Gap at charge neutrality of a Dirac cone in a rectangular superlattice with plane group p2mg

In the infinite plane, H = σ·p + U + mσz with p = −i∇ and

U = 0.2 C₁
m = 0.1 − 0.1 C₂
C₁ = cos y
C₂ = sin x sin y

The coordinates are the phases of the reciprocal basis vectors b₁ and b₂, the second anticlockwise of the first, and energies are in units of ħ|b₁| times the cone's velocity. Reciprocal vectors G = (h, j) have integer entries, and |G|² = h² + 0.75j². Number the bands in order as …, −1, 1, …, continuing from the bare cones. Bound Δ = min E₁(k) − max E₋₁(k).

Bounds, including those on ‖W‖ and |k| below, are rounded outwards (lower ones down, upper ones up). Percentages and bounds on Δ come from the printed numbers.

Subdivision bounds the two entries of W = U + mσz: −0.13 ≤ 0.1 + 0.2 C₁ − 0.1 C₂ ≤ 0.33 and −0.33 ≤ −0.1 + 0.2 C₁ + 0.1 C₂ ≤ 0.13. So ‖W‖ ≤ 0.33.

H has no lowest level, so a truncated matrix A gives no bound by itself. In the window |E| < 0.67, and for |k| ≤ 0.662, an omitted wave keeps a margin d = |G| − 0.662 − 0.33 − 0.67. If every d is positive, the omitted block of H − E has an inverse between ±1/d, even while W is being switched on. So by the Schur complement, with N states kept, bands −1 and 1 lie between levels N/2 and N/2 + 1 of A − R and the same levels of A + R, where R = Σ W|p⟩⟨p|W/d over the omitted states. A bound counts only if it falls inside the window. Where a coarse search puts the edges:

states | least d | E₋₁ at Γ, in A | certified | E₁ at Γ, in A | certified
18 | (√3 − 0.662) − 1 ≈ 0.07 | −0.0945 | [−0.0987, −0.0898] | 0.0945 | [0.0898, 0.0987]
42 | (√6.75 − 0.662) − 1 ≈ 0.94 | −0.09448 | [−0.09448, −0.09447] | 0.09448 | [0.09447, 0.09448]

The lattice's symmetries, with the spin turned to match and time reversed for each reflection, leave 1/4 of the zone, a quadrilateral with corners Γ = (0, 0), Y = (0, 1/2), X = (1/2, 0) and S = (1/2, 1/2).

k | bare cones | E₋₁ | E₁
Γ | 0, 0 | [−0.095, −0.094] | [0.094, 0.095]
Y | −0.43, 0.43 | [−0.422, −0.420] | [0.420, 0.422]
X | −0.50, 0.50 | [−0.483, −0.482] | [0.482, 0.483]
S | −0.66, 0.66 | [−0.582, −0.580] | [0.580, 0.582]

A is affine in k. On a triangle, the top Ritz value of A + R in the centre's states up to band −1 is convex, and so greatest at a corner. Six triangles give E₋₁ ≤ −0.044:

corners | top Ritz value there
Γ, (0, 1/4), (1/4, 1/4) | −0.046, −0.210, −0.304
Γ, (1/4, 0), (1/4, 1/4) | −0.044, −0.233, −0.309
(0, 1/4), Y, (1/4, 1/4) | −0.226, −0.409, −0.280
(1/4, 0), X, (1/4, 1/4) | −0.247, −0.468, −0.290
(1/4, 1/4), Y, S | −0.320, −0.356, −0.532
(1/4, 1/4), X, S | −0.318, −0.428, −0.551

For E₁, add to A − R a large multiple of the projector on the centre's states up to band −1. By its rank, the least eigenvalue is still at most the level that bounds E₁. That is concave, and so least at a corner. Six triangles give E₁ ≥ 0.043:

corners | least eigenvalue there
Γ, (0, 1/4), (1/4, 1/4) | 0.046, 0.210, 0.303
Γ, (1/4, 0), (1/4, 1/4) | 0.043, 0.233, 0.309
(0, 1/4), Y, (1/4, 1/4) | 0.226, 0.409, 0.280
(1/4, 0), X, (1/4, 1/4) | 0.247, 0.468, 0.290
(1/4, 1/4), Y, S | 0.319, 0.354, 0.531
(1/4, 1/4), X, S | 0.318, 0.427, 0.550

Conversely, E₋₁ ≥ −0.09448 at Γ and E₁ ≤ 0.09448 there too, so Δ ≤ 0.18896. The slack is the distance to that, as a share of its size. Now bisect the worst cell repeatedly, each half keeping its parent's bound if that is better.

triangles | max E₋₁ ≤ | min E₁ ≥ | Δ ≥ | slack | time
6 + 6 | −0.044 | 0.043 | 0.087 | 54% | 38 ms
24 + 24 | −0.09415 | 0.09415 | 0.18830 | 0.35% | 0.2 s

So 0.18830 ≤ Δ ≤ 0.18896. Discarding the cells whose bounds rule them out puts the maximum within 0.016 of Γ and the minimum within 0.016 of Γ, up to symmetry.